Replacing the long-range repulsion in a C₁₂H₈ hydrocarbon with two squares and one hexagon by a short-range lower bound

The molecule is C₁₂H₈, with the SMILES C=C1C2=C(C=C2)C(=C)C2=CC=C12. Its 12 carbons, numbered in that order, have one π orbital each, and the 14 bonds are 1–2–3–4–5–6, 7–8, 9–10–11–12, 2–12, 3–6, 4–7, 7–9 and 9–12. The Hamiltonian is H = −Σ tᵢⱼhᵢⱼ + U Σ nᵢ↑nᵢ↓ + Σ Vᵢⱼ(nᵢ − 1)(nⱼ − 1), where hᵢⱼ = Σσ (c†ᵢσ cⱼσ + h.c.) hops along a bond. The hopping tᵢⱼ is 2.6 eV on 1–2 and 7–8, 2.2 eV on 2–3, 2–12, 4–7 and 7–9, and 2.4 eV on the other bonds, with U = 11.13 eV. The geometry is idealized as flat, with bonds of 1.4 Å, regular rings and radial bonds from the rings. The last sum has each pair of atoms once. At r Å apart, Vᵢⱼ is the Mataga–Nishimoto form U/(1 + Ur/14.4) rounded to 0.01 eV, which at the shortest distances gives 5.35 eV at 1.40 Å, 4.40 eV at 1.98 Å and 3.87 eV at 2.425 Å.

E₀ is the lowest energy of this finite Pariser–Parr–Pople model with 12 π electrons. How much of the repulsion can a short-range model keep, while staying below it as an operator?

Bounds are rounded outwards (lower ones down, upper ones up), and the uniform repulsion W is rounded down. Errors come from the printed numbers.

Up to one-body terms the repulsion is ½Σᵢⱼ Vᵢⱼnᵢnⱼ, with Vᵢᵢ = U. Its rows for inequivalent atoms are:
atom 1: 11.13, 5.35, 3.87, 2.88, 2.54, 3.10, 2.62, 2.09, 2.88, 2.54, 3.10, 3.87
atom 2: 5.35, 11.13, 5.35, 3.87, 3.10, 3.60, 3.52, 2.62, 3.87, 3.10, 3.60, 5.35
atom 3: 3.87, 5.35, 11.13, 5.35, 4.40, 5.35, 3.87, 2.88, 3.52, 2.68, 2.81, 3.87
atom 5: 2.54, 3.10, 4.40, 5.35, 11.13, 5.35, 3.60, 3.10, 2.81, 2.21, 2.15, 2.68

Put xᵢ = nᵢ − 1, so that Σxᵢ = 0; all eigenvalues below are on such neutral vectors. If V − W is positive semidefinite on them, dropping ½x·(V − W)x can only lower the energy. This is Onsager's argument, and it leaves the repulsion W and a one-body potential. The simpler model's ground state, tried in the full H, also gives an upper bound. A uniform on-site W can be as large as V's least eigenvalue, 4.383 eV, whose charge pattern is (0.11, −0.37, 0.37, −0.37, 0.19, −0.19, 0.37, −0.11, −0.37, 0.19, −0.19, 0.37). With W = 4.38 eV, the dropped term's mean in H's numerical ground state is spread over V's eigenvectors as follows.

eigenvalue v | ⟨x²⟩ along it | ½(v − 4.38)⟨x²⟩
4.383 | 0.4663 | 0.001
4.742 | 0.3910 | 0.071
4.833 | 0.4496 | 0.102
5.512 | 0.3776 | 0.214
6.084 | 0.2555 | 0.218
6.314 | 0.2976 | 0.288
6.408 | 0.2647 | 0.268
7.457 | 0.2816 | 0.433
9.052 | 0.1096 | 0.256
12.411 | 0.0761 | 0.306
15.126 | 0.0461 | 0.248

A small semidefinite program then chooses, for each of three ranges, a W that is positive semidefinite on neutral vectors and makes that mean nearly least, and V − W ⪰ 0 is checked exactly after rounding. The table has one entry of each symmetry class where some W isn't 0.

atom or pair | V | W on-site | W up to one bond | W up to two bonds
1 | 11.13 | 6.75 | 6.70 | 6.12
2 | 11.13 | 3.55 | 6.00 | 5.37
3 | 11.13 | 4.39 | 5.57 | 7.42
5 | 11.13 | 4.71 | 6.76 | 8.85
1–2 | 5.35 | 0 | 0.84 | 0.19
2–3 | 5.35 | 0 | 0.70 | 0.94
3–4 | 5.35 | 0 | 0.30 | 1.83
3–6 | 5.35 | 0 | 0.64 | 2.53
5–6 | 5.35 | 0 | 1.26 | 3.25
1–3 | 3.87 | 0 | 0 | 0.29
2–4 | 3.87 | 0 | 0 | 0.08
2–6 | 3.60 | 0 | 0 | 0.01
3–5 | 4.40 | 0 | 0 | 1.73
3–12 | 3.87 | 0 | 0 | 0.18

Each interacting model's energy is certified by Barta's inequality in Lieb's cone of spin-reflection-positive states, in about 16 s. The best determinant found, which breaks spin symmetry with |n↑ − n↓| up to 0.70, gives −20.018 eV, which is 1.657 eV above the last row's upper bound. Errors are measured from that bound, as shares of this correlation energy.

W | largest eigenvalue of V − W | dropped term's mean in H's state | Σ⟨nᵢ↑nᵢ↓⟩ in the simpler model | E₀ ≥ | E₀ ≤ | lower bound's error
none (Hartree) | 15.13 | 9.008 | degenerate | −34.010 | – | 744%
uniform on-site | 10.75 | 2.405 | 1.80 | −24.406 | −21.279 | 165%
on-site | 10.53 | 1.995 | 1.75 | −23.957 | −21.322 | 138%
up to one bond | 7.31 | 0.712 | 1.59 | −22.444 | −21.611 | 46%
up to two bonds | 5.70 | 0.406 | 1.56 | −22.102 | −21.653 | 26%
all of V | 0.00 | 0.000 | 1.51 | −21.676 | −21.675 | –

Cutting V off in the fluctuations x, while keeping the one-body potential, isn't safe. Taking U alone or U and the bonds' Vᵢⱼ as W leaves least eigenvalues of −6.75 and −8.06 eV in V − W, and gives energies of about −15.517 and −23.722 eV, the first of which is above E₀.